A lower bound worked in full for LiAlH with Al–H at 2.4 Å, (3e, 4o)

The model geometry is Cs, with these bond lengths in Å: Li–Al 2.64; Al–H 1.63. Angle: H–Al–Li 134°. From there Al–H is set to 2.4 Å, the pieces moving rigidly. H is the Coulomb Hamiltonian of 3 electrons in the 4 natural orbitals of a ²A′ CASSCF/cc-pVDZ solution, with 7 inner orbitals (6 a′, 1 a″) kept full.

Orbitals (Cs labels; main atomic weights; outer means beyond the valence shells):
1 (a′): σ(Al–H); H 1s 58%, Al 3p 37%
2 (a′): on Al; Al 3p 71%, Li 2s 15%
3 (a′): σ*(Al–H); Al 3p 50%, H 1s 40%
4 (a″): outer H p

With E_pq = Σ_σ a†_pσ a_qσ, and leaving out the constant energy of the nuclei and inner orbitals, H = Σ h_pq E_pq + ½ Σ (pq|rs)(E_pq E_rs − δ_qr E_ps). The integrals below, rounded to whole millihartrees (mEh), define this finite model, whose lower bounds say nothing about the continuum. Those not related to them by permutation symmetry are zero.
h₁₁ = −897, h₂₂ = −589, h₃₃ = −632, h₄₄ = 132, h₁₂ = 21, h₁₃ = 77, h₂₃ = −38
(11|11) = 412, (22|22) = 256, (33|33) = 390, (44|44) = 535, (11|22) = 199, (11|33) = 386, (11|44) = 444, (22|33) = 216, (22|44) = 192, (33|44) = 413
(12|12) = 11, (13|13) = 122, (14|14) = 75, (23|23) = 14, (24|24) = 4, (34|34) = 47
(11|12) = −27, (11|13) = −103, (11|23) = 32, (12|13) = 25, (12|22) = 9, (12|23) = 1, (12|33) = −24, (12|44) = −36, (13|22) = 29, (13|23) = −21, (13|33) = −87, (13|44) = −142, (14|24) = −10, (14|34) = −40, (22|23) = −4, (23|33) = 25, (23|44) = 38, (24|34) = 9

Enclose its lowest doublet energy E by a trial state and a certificate short enough to check.

Energy bounds are rounded outwards (lower ones down, upper ones up), and floors on eigenvalues and the certificate's constant are rounded down. Gaps come from the printed energies.

The determinant Φ with occupations |2100⟩ has E₀ = 2h₁₁ + h₂₂ + (11|11) + 2(11|22) − (12|12) = −1584. These orthogonal functions have its spin:
E₃₁²Φ/2, with coupling to Φ (13|13) = 122, lies −2h₁₁ + 2h₃₃ − (11|11) + (33|33) − 2(11|22) + 2(22|33) + (12|12) − (23|23) = 539 above it
E₄₁²Φ/2, with coupling to Φ (14|14) = 75, lies −2h₁₁ + 2h₄₄ − (11|11) + (44|44) − 2(11|22) + 2(22|44) + (12|12) − (24|24) = 2174 above it
E₂₁E₃₁Φ, with coupling to Φ (12|13) = 25
E₃₁E₃₂Φ, with coupling to Φ (13|23) = −21
On Φ and these, H − E₀ has the lower triangle [0; 122, 539; 75, 47, 2174; 25, −17, 9, 448; −21, 6, 0, −1, 463]. The coefficients 1, −0.21, −0.03, −0.06, 0.05 give E ≤ −1584 − 32.267/1.0511 ≤ −1614.69. Full CI, which is numerically exact, gives E ≤ −1614.902, so the correlation energy E₀ − E is 30.902 mEh.

On 3 electrons, H is a sum over pairs of K = (h + h′)/2 + v, where h and h′ act on the pair's two electrons and v is their repulsion. A doublet has on average 1.5 singlet and 1.5 triplet pairs. Each costs at least K's lowest eigenvalue for its spin (the D condition). The normalized pair 11 has 2×(−897)/2 + 412 = −485.0, and 12 has (−897 − 589)/2 + 199 ± 11. Here are K's blocks, as rounded lower triangles, each with a floor on its eigenvalues that was proved by exact elimination.
Singlet 11, 12, 13, 22, 23, 33, 44: [−485.0; −23.3, −533.0; −91.2, 38.0, −256.5; 11.0, 27.6, 1.4, −333.0; 35.4, 68.5, −34.5, −32.5, −380.5; 122.0, −29.7, −68.6, 14.0, 8.5, −242.0; 75.0, −14.1, −56.6, 4.0, 12.7, 47.0, 667.0] ≥ −581.1
Singlet 14, 24, 34: [136.5; −35.5, −32.5; −143.5, 28.0, 210.0] ≥ −39.7
Triplet 12, 13, 23: [−555.0; −12.0, −500.5; −66.5, 7.5, −408.5] ≥ −581.6
Triplet 14, 24, 34: [−13.5; −15.5, −40.5; −63.5, 10.0, 116.0] ≥ −51.2
So E ≥ −1.5×581.1 − 1.5×581.6 ≥ −1744.1, a gap of 418% of the correlation energy.

Holes give the Q condition. The full shell has the Fock elements F₁₁ = −897 + 412 + 2×199 − 11 + 2×386 − 122 + 2×444 − 75 = 1365, F₂₂ = −589 + 256 + 2×199 − 11 + 2×216 − 14 + 2×192 − 4 = 852, F₃₃ = −632 + 390 + 2×386 − 122 + 2×216 − 14 + 2×413 − 47 = 1605, F₄₄ = 132 + 535 + 2×444 − 75 + 2×192 − 4 + 2×413 − 47 = 2639, F₁₂ = −86, F₁₃ = −300 and F₂₃ = 89, and the energy tr(h + F) = 4475. Its 5 holes have −F for h and the same repulsion, and form 4 singlet and 6 triplet pairs.
Singlet 11, 12, 13, 22, 23, 33, 44: [−270.5; −7.8, −344.3; −39.6, 34.8, −234.5; 11.0, 43.1, 1.4, −170.0; 35.4, 105.0, −23.5, −37.1, −384.3; 122.0, −29.7, −17.0, 14.0, 3.9, −412.5; 75.0, −14.1, −56.6, 4.0, 12.7, 47.0, −784.5] ≥ −802.4
Singlet 14, 24, 34: [−482.0; −24.5, −676.8; −107.0, 24.8, −601.0] ≥ −684.9
Triplet 12, 13, 23: [−366.3; −15.3, −478.5; −103.0, 18.5, −412.3] ≥ −496.4
Triplet 14, 24, 34: [−632.0; −4.5, −684.8; −27.0, 6.8, −695.0] ≥ −706.2
So E ≥ 4475 − 4×802.4 − 6×706.2 = −2971.8, a gap of 4391%.

Subtracting squares first does better. Let γ_pq = ⟨E_pq⟩ and Γ_pq,rs = Σ_στ ⟨a†_pσ a†_qτ a_sτ a_rσ⟩ = Γ_qp,sr = Γ_rs,pq in a real state, so that ⟨H⟩ = Σ h_pq γ_pq + ½ Σ (pr|qs) Γ_pq,rs. ‖B‖² is ⟨B†B⟩ summed over any spin components, P†_pq = a†_p↑a†_q↓ + a†_q↑a†_p↓ (one term if p = q), and σ_pq = a†_p σ a_q with Pauli's matrices.
s₁ = ‖P†₁₁ − 0.44P†₁₃ + 0.22P†₃₃ + 0.09P†₂₃‖² = 1.4518 − 1.1936γ₁₁ − 0.0081γ₂₂ − 0.2501γ₃₃ + 0.0792γ₁₂ + 1.0736γ₁₃ − 0.0396γ₂₃ + 0.5Γ₁₁,₁₁ + 0.1936Γ₁₃,₁₃ + 0.1936Γ₁₃,₃₁ + 0.0081Γ₂₃,₂₃ + 0.0081Γ₂₃,₃₂ + 0.0242Γ₃₃,₃₃ − 0.88Γ₁₁,₁₃ + 0.18Γ₁₁,₂₃ + 0.22Γ₁₁,₃₃ − 0.0792Γ₁₃,₂₃ − 0.0792Γ₁₃,₃₂ − 0.1936Γ₁₃,₃₃ + 0.0396Γ₂₃,₃₃
s₂ = ‖P†₁₁ − 0.98P†₁₃ − 0.59P†₁₂ + 0.25P†₃₃‖² = 3.6795 − 2.3085γ₁₁ − 0.3481γ₂₂ − 1.0229γ₃₃ + 1.18γ₁₂ + 2.45γ₁₃ − 1.1564γ₂₃ + 0.5Γ₁₁,₁₁ + 0.3481Γ₁₂,₁₂ + 0.3481Γ₁₂,₂₁ + 0.9604Γ₁₃,₁₃ + 0.9604Γ₁₃,₃₁ + 0.03125Γ₃₃,₃₃ − 1.18Γ₁₁,₁₂ − 1.96Γ₁₁,₁₃ + 0.25Γ₁₁,₃₃ + 1.1564Γ₁₂,₁₃ + 1.1564Γ₁₂,₃₁ − 0.295Γ₁₂,₃₃ − 0.49Γ₁₃,₃₃
s₃ = ‖P†₁₃ + 0.74P†₁₁ − 0.32P†₁₂ + 0.18P†₃₃‖² = 2.7848 − 1.65γ₁₁ − 0.1024γ₂₂ − 1.0324γ₃₃ + 0.4736γ₁₂ − 1.84γ₁₃ + 0.64γ₂₃ + 0.2738Γ₁₁,₁₁ + 0.1024Γ₁₂,₁₂ + 0.1024Γ₁₂,₂₁ + Γ₁₃,₁₃ + Γ₁₃,₃₁ + 0.0162Γ₃₃,₃₃ − 0.4736Γ₁₁,₁₂ + 1.48Γ₁₁,₁₃ + 0.1332Γ₁₁,₃₃ − 0.64Γ₁₂,₁₃ − 0.64Γ₁₂,₃₁ − 0.1152Γ₁₂,₃₃ + 0.36Γ₁₃,₃₃
s₄ = ‖P†₁₃ + 0.42P†₁₁ + 0.09P†₃₃ + 0.02P†₂₃‖² = 2.1853 − 1.1764γ₁₁ − 0.0004γ₂₂ − 1.0085γ₃₃ − 0.04γ₁₂ − 1.02γ₁₃ − 0.0036γ₂₃ + 0.0882Γ₁₁,₁₁ + Γ₁₃,₁₃ + Γ₁₃,₃₁ + 0.0004Γ₂₃,₂₃ + 0.0004Γ₂₃,₃₂ + 0.00405Γ₃₃,₃₃ + 0.84Γ₁₁,₁₃ + 0.0168Γ₁₁,₂₃ + 0.0378Γ₁₁,₃₃ + 0.04Γ₁₃,₂₃ + 0.04Γ₁₃,₃₂ + 0.18Γ₁₃,₃₃ + 0.0036Γ₂₃,₃₃
s₅ = ‖P†₁₁ + 0.74P†₂₂ + 0.22P†₃₃‖² = 1.596 − γ₁₁ − 0.5476γ₂₂ − 0.0484γ₃₃ + 0.5Γ₁₁,₁₁ + 0.2738Γ₂₂,₂₂ + 0.0242Γ₃₃,₃₃ + 0.74Γ₁₁,₂₂ + 0.22Γ₁₁,₃₃ + 0.1628Γ₂₂,₃₃
s₆ = ‖σ₁₄ − 0.04σ₄₁‖² = 0.0048γ₁₁ + 3γ₄₄ − 2.0032Γ₁₄,₁₄ − 1.0016Γ₁₄,₄₁ + 0.24Γ₁₁,₄₄

In ⟨H⟩ − 204.1s₁ − 50s₂ − 21s₃ − 37.6s₄ − 13.1s₅ − 190.4s₆, these coefficients change:
constant: −1.4518×204.1 − 3.6795×50 − 2.7848×21 − 2.1853×37.6 − 1.596×13.1 ≥ −641.85
γ₁₁: −897 + 1.1936×204.1 + 2.3085×50 + 1.65×21 + 1.1764×37.6 + 13.1 − 0.0048×190.4 ≈ −446.89
γ₂₂: −589 + 0.0081×204.1 + 0.3481×50 + 0.1024×21 + 0.0004×37.6 + 0.5476×13.1 ≈ −560.6
γ₃₃: −632 + 0.2501×204.1 + 1.0229×50 + 1.0324×21 + 1.0085×37.6 + 0.0484×13.1 ≈ −469.58
γ₄₄: 132 − 3×190.4 = −439.2
γ₁₂: 42 − 0.0792×204.1 − 1.18×50 − 0.4736×21 + 0.04×37.6 ≈ −41.61
γ₁₃: 154 − 1.0736×204.1 − 2.45×50 + 1.84×21 + 1.02×37.6 ≈ −110.63
γ₂₃: −76 + 0.0396×204.1 + 1.1564×50 − 0.64×21 + 0.0036×37.6 ≈ −23.4
Γ₁₁,₁₁: 206 − 0.5×204.1 − 0.5×50 − 0.2738×21 − 0.0882×37.6 − 0.5×13.1 ≈ 63.33
Γ₁₂,₁₂: 199 − 0.3481×50 − 0.1024×21 ≈ 179.44
Γ₁₂,₂₁: 11 − 0.3481×50 − 0.1024×21 ≈ −8.56
Γ₁₃,₁₃: 386 − 0.1936×204.1 − 0.9604×50 − 21 − 37.6 ≈ 239.87
Γ₁₃,₃₁: 122 − 0.1936×204.1 − 0.9604×50 − 21 − 37.6 ≈ −24.13
Γ₁₄,₁₄: 444 + 2.0032×190.4 ≈ 825.41
Γ₁₄,₄₁: 75 + 1.0016×190.4 ≈ 265.7
Γ₂₂,₂₂: 128 − 0.2738×13.1 ≈ 124.41
Γ₂₃,₂₃: 216 − 0.0081×204.1 − 0.0004×37.6 ≈ 214.33
Γ₂₃,₃₂: 14 − 0.0081×204.1 − 0.0004×37.6 ≈ 12.33
Γ₃₃,₃₃: 195 − 0.0242×204.1 − 0.03125×50 − 0.0162×21 − 0.00405×37.6 − 0.0242×13.1 ≈ 187.69
Γ₁₁,₁₂: −54 + 1.18×50 + 0.4736×21 ≈ 14.95
Γ₁₁,₁₃: −206 + 0.88×204.1 + 1.96×50 − 1.48×21 − 0.84×37.6 ≈ 8.94
Γ₁₁,₂₂: 11 − 0.74×13.1 ≈ 1.31
Γ₁₁,₂₃: 50 − 0.18×204.1 − 0.0168×37.6 ≈ 12.63
Γ₁₁,₃₃: 122 − 0.22×204.1 − 0.25×50 − 0.1332×21 − 0.0378×37.6 − 0.22×13.1 ≈ 57.5
Γ₁₁,₄₄: 75 − 0.24×190.4 ≈ 29.3
Γ₁₂,₁₃: 64 − 1.1564×50 + 0.64×21 = 19.62
Γ₁₂,₃₁: 50 − 1.1564×50 + 0.64×21 = 5.62
Γ₁₂,₃₃: −42 + 0.295×50 + 0.1152×21 ≈ −24.83
Γ₁₃,₂₃: −48 + 0.0792×204.1 − 0.04×37.6 ≈ −33.34
Γ₁₃,₃₂: −42 + 0.0792×204.1 − 0.04×37.6 ≈ −27.34
Γ₁₃,₃₃: −174 + 0.1936×204.1 + 0.49×50 − 0.36×21 − 0.18×37.6 ≈ −124.31
Γ₂₂,₃₃: 14 − 0.1628×13.1 ≈ 11.87
Γ₂₃,₃₃: 50 − 0.0396×204.1 − 0.0036×37.6 ≈ 41.78
Sharing each, unrounded, among its equal moments gives new integrals, and a new K.
Singlet 11, 12, 13, 22, 23, 33, 44: [−320.22; −4.14, −332.86; −32.79, 6.77, −242.50; 1.31, −1.98, 1.41, −311.78; 8.93, 2.34, −40.74, −13.93, −288.43; 57.50, −17.56, −127.02, 11.87, 21.27, −94.20; 29.30, −14.14, −56.57, 4.00, 12.73, 47.00, 95.80] ≥ −335.42
Singlet 14, 24, 34: [648.07; −56.40, −303.90; −209.66, 41.15, 5.61] ≥ −310.30
Triplet 12, 13, 23: [−315.75; 1.15, −194.23; −0.34, −13.40, −313.09] ≥ −315.80
Triplet 14, 24, 34: [116.66; −36.40, −311.90; −129.66, 23.15, −88.39] ≥ −315.76
So E ≥ −641.85 − 1.5×335.42 − 1.5×315.80 = −1618.68, a gap of 12%, and with the short trial state −1618.68 ≤ E ≤ −1614.69.

What each square buys, with the weights optimized afresh each time:
square | E ≥ with those up to it | E ≥ with all but it
s₁ | −1668.8 | −1663.8
s₂ | −1627.5 | −1664.8
s₃ | −1624.9 | −1622.6
s₄ | −1622.4 | −1622.3
s₅ | −1620.2 | −1621.2
s₆ | −1618.3 | −1620.2

A semidefinite program over all squares of aa, a†a† and a†a (DQG) certifies −1615.222 (a gap of 1.0%, in 0.06 s). Adding T1 and T2′, the sums of two squares of cubic operators whose three-electron terms cancel, gives −1614.903 (exact but for rounding).